Weighted clusters for the SU(3) Heisenberg model on a partly triangle-decorated maple-leaf lattice, J = (1, 1, 1, 1)

SU(3) spins, each with three colours, sit on the infinite maple-leaf lattice with an extra site joined to both ends of each bond of one kind. Its 2D cell has nine sites (A1 to A6, B1 to B3), and A5(0,−1) is A5 shifted by (0,−1) cells. Each cell's 21 bonds form four symmetry classes:
class 1, J₁ = 1: A1–A3, A1–A4, A2–A5(0,−1), A2–A6(−1,−1), A3–A4, A5–A6(−1,0) (original bonds, making triangles)
class 2, J₂ = 1: A1–A2, A3–A6, A4–A5 (original bonds, making dimers)
class 3, J₃ = 1: A1–B1, A2–B1, A3–B2, A4–B3, A5–B3, A6–B2 (making three-site paths)
class 4, J₄ = 1: A1–A5(0,−1), A1–A6, A2–A3(−1,−1), A2–A4, A3–A5, A4–A6(−1,0) (original bonds, making hexagons)
H = Σ J Pᵢⱼ counts each bond once. Pᵢⱼ swaps two sites' colours. Bound the ground-state energy per site, e.

Bounds are rounded outwards (lower ones down, upper ones up). Unless stated otherwise, gaps and percentages come from the printed numbers.

Let p₁, p₂, p₃, p₄ be the means of ⟨P⟩ over each class. Then e = (2/3)p₁ + (1/3)p₂ + (2/3)p₃ + (2/3)p₄. The contents of Young diagrams with at most three rows show p₃ ≥ −1 on a bond and 2p₁ + p₂ + p₃ + 2p₄ ≥ −2 on a six-arm star (A1, A2, A3, A4, A6, B1, A5(0,−1)). Multiplying by 1/3 and 1/3 and summing gives e ≥ −1.0000.

Any state bounds e from above. These repeat a unit along the given cell vectors, perhaps with commuting or disjoint gates on top, so that interval arithmetic can evaluate them on the infinite lattice.
optimized unit | repeated by | e ≤
27 unentangled spins | (1,2) (1,−1) | 10⁻⁶
one 9-site cluster | (1,0) (0,1) | −0.6295
one 9-site cluster joined by one 3-site gate | (1,0) (0,1) | −0.6295

For Anderson's cluster bound, spread one cell's total couplings, 6 for p₁, 3 for p₂, 6 for p₃ and 6 for p₄, over the matching terms in a cluster, to make an operator W. Averaged over its symmetry copies, ⟨W⟩ = 9e in the ground state, so e ≥ λ/9 for its lowest eigenvalue λ. The weights can be tuned, and other terms added with weights that cancel over equivalent places, since neither changes that average. These are five of 38 clusters tried with tuned weights, each the best trade-off of bound and simplicity in its size range, except IV, picked as a weaker contrast:
I, A1 with five of its six neighbours: A1, B1, A2, A5(0,−1), A4, A3
II, A1 with its six neighbours and one further site: A1, B1, A2, A4, A3, A6, A5(0,−1), A5
III, B1 with its two neighbours and six further sites: B1, A1, A2, A4, A5(0,−1), A3, A6(−1,−1), A6, A3(−1,−1)
IV, a class-1 triangle with six of its nine neighbours: A1, A3, A4, A2, A5, A6, B1, B2, B3
V, B1 with its two neighbours and eight further sites: B1, A1, A2, A4, A5(0,−1), A3, A6(−1,−1), A6, A3(−1,−1), B2, B2(−1,−1)

The table has certified lower bounds on e, with the number of free weights in brackets. The gap is from a row's best bound to the best trial state's energy, relative to 1.4073, that state's depth below the infinite-temperature energy 7/9.
cluster | sites | bonds by class | equal weights | tuned weights | added pair terms | added three-site terms | gap | seconds
I | 6 | 4+1+2+2 | −1.0139 | −0.9122 (5) | −0.9119 (6) | −0.9112 (10) | 20% | 0.3
II | 8 | 4+3+2+4 | −1.0137 | −0.8057 (9) | −0.7932 (14) | −0.7717 (30) | 10% | 1
III | 9 | 6+3+2+4 | −1.0132 | −0.7973 (4) | −0.7903 (5) | −0.7797 (8) | 11% | 0.8
IV | 9 | 3+3+6+3 | −0.9354 | −0.9237 (1) | none free | none free | 21% | 0.4
V | 11 | 6+3+6+4 | −0.9171 | −0.7742 (6) | −0.7582 (9) | not run | 9.1% | 8
On V, tuned weights close 50% of the gap from −0.9171 and added pair terms 5.6%. The 8 sites of II beat the 9 of IV by 0.152.

Number the sites of V from 1 to 11. Each row's terms share its weight evenly.
for | terms | equal weight | mean in a ground state of that W | tuned weight
p₁ | 2–4, 3–5 | 2 | −0.140 | 3.16
p₁ | 2–6, 3–7 | 2 | 0.171 | 2.47
p₁ | 4–6, 5–7 | 2 | −0.131 | 0.37
p₂ | 2–3 | 1 | −0.728 | 2.67
p₂ | 6–8, 7–9 | 2 | −0.858 | 0.33
p₃ | 1–2, 1–3 | 2 | −0.195 | 5.21
p₃ | 6–10, 7–11 | 2 | −0.865 | 0.41
p₃ | 8–10, 9–11 | 2 | −0.842 | 0.38
p₄ | 2–5, 3–4 | 3 | −0.470 | 3.03
p₄ | 2–8, 3–9 | 3 | −0.132 | 2.97
Equal weights let p₃ be −0.865 on 6–10 but −0.195 on the equivalent 1–2. Tuning gives these two terms the weights 0.21 and 2.6, and both means become −0.621 in a mixture of the tuned W's lowest states. For the Young diagrams [5,3,3], [4,4,3], [5,4,2], [6,3,2], [7,2,2], W's lowest levels are −6.9671, −6.9233, −6.8645, −6.6945, −6.4137, and no other sector goes below the least of them. With these rounded weights, interval Cholesky factorization proves W ≥ −6.9671, so e ≥ −0.7742.

That optimum still tells apart operators that the lattice makes equivalent. Added terms equalize the sets (a), (b) and (c) in turn.
set | added terms | mean just before its turn | weight
(a) | P on 1–4, 1–5 | 0.897 | 1.18
(a) | P on 2–10, 3–11 | 0.768 | −1.18
(b) | P on 1–6, 1–7 | 0.248 | 0.21
(b) | P on 4–10, 5–11 | −0.012 | −0.21
(c) | P on 2–7, 3–6 | 0.676 | −0.22
(c) | P on 4–8, 5–9 | 0.791 | 0.22
The ten earlier weights are now 3.82, 1.85, 0.33, 2.61, 0.39, 5.6, 0.17, 0.23, 3.45, 2.55. With this rounding, W ≥ −6.8238, so e ≥ −0.7582, a gain of 0.016. With unrounded weights, the three steps bring 66%, 24% and 10% of the gain.

So −0.7582 ≤ e ≤ −0.6295, which is 0.6295 to 0.7582 below the unentangled state's 0. Diagonalizing 9 sites with periods (1,0) (0,1) gives an uncertified −0.6055, which the upper bound rules out for the infinite lattice.
uncertified mean | optimum of cluster V | best trial state | difference × coefficient in e
p₁ | −0.0657 | 0.2116 | 0.1849
p₂ | −0.6784 | −0.9191 | −0.0802
p₃ | −0.6575 | −0.8858 | −0.1522
p₄ | −0.0748 | 0.1894 | 0.1761
The last column adds up to 0.1286, which differs from cluster V's gap of 0.1287 owing to rounding.

Retuning cluster III, without added terms, at other values of J₄ gives these bounds, beside its uncertified means:
J₄ | e ≥ | p₁ | p₂ | p₃ | p₄
0.25 | −0.8405 | −0.11 | −0.76 | −0.84 | 0.28
0.5 | −0.8083 | −0.11 | −0.78 | −0.78 | 0.13
0.75 | −0.7951 | −0.12 | −0.77 | −0.72 | 0.03
1.25 | −0.8155 | −0.10 | −0.65 | −0.57 | −0.18
1.5 | −0.8630 | −0.01 | −0.34 | −0.46 | −0.44
2 | −1.0775 | 0.13 | 0.10 | −0.28 | −0.76
Used as a trial state at another J₄, the original ground state has energy e + ((2/3)p₄)(J₄ − 1), which can't be below that row's bound. Since e ≤ −0.6295, J₄ = 2 gives p₄ ≥ (−1.0775 + 0.6295)/(2/3) ≥ −0.672 and J₄ = 0.25 gives p₄ ≤ (−0.8405 + 0.6295)/(−0.5) ≤ 0.422.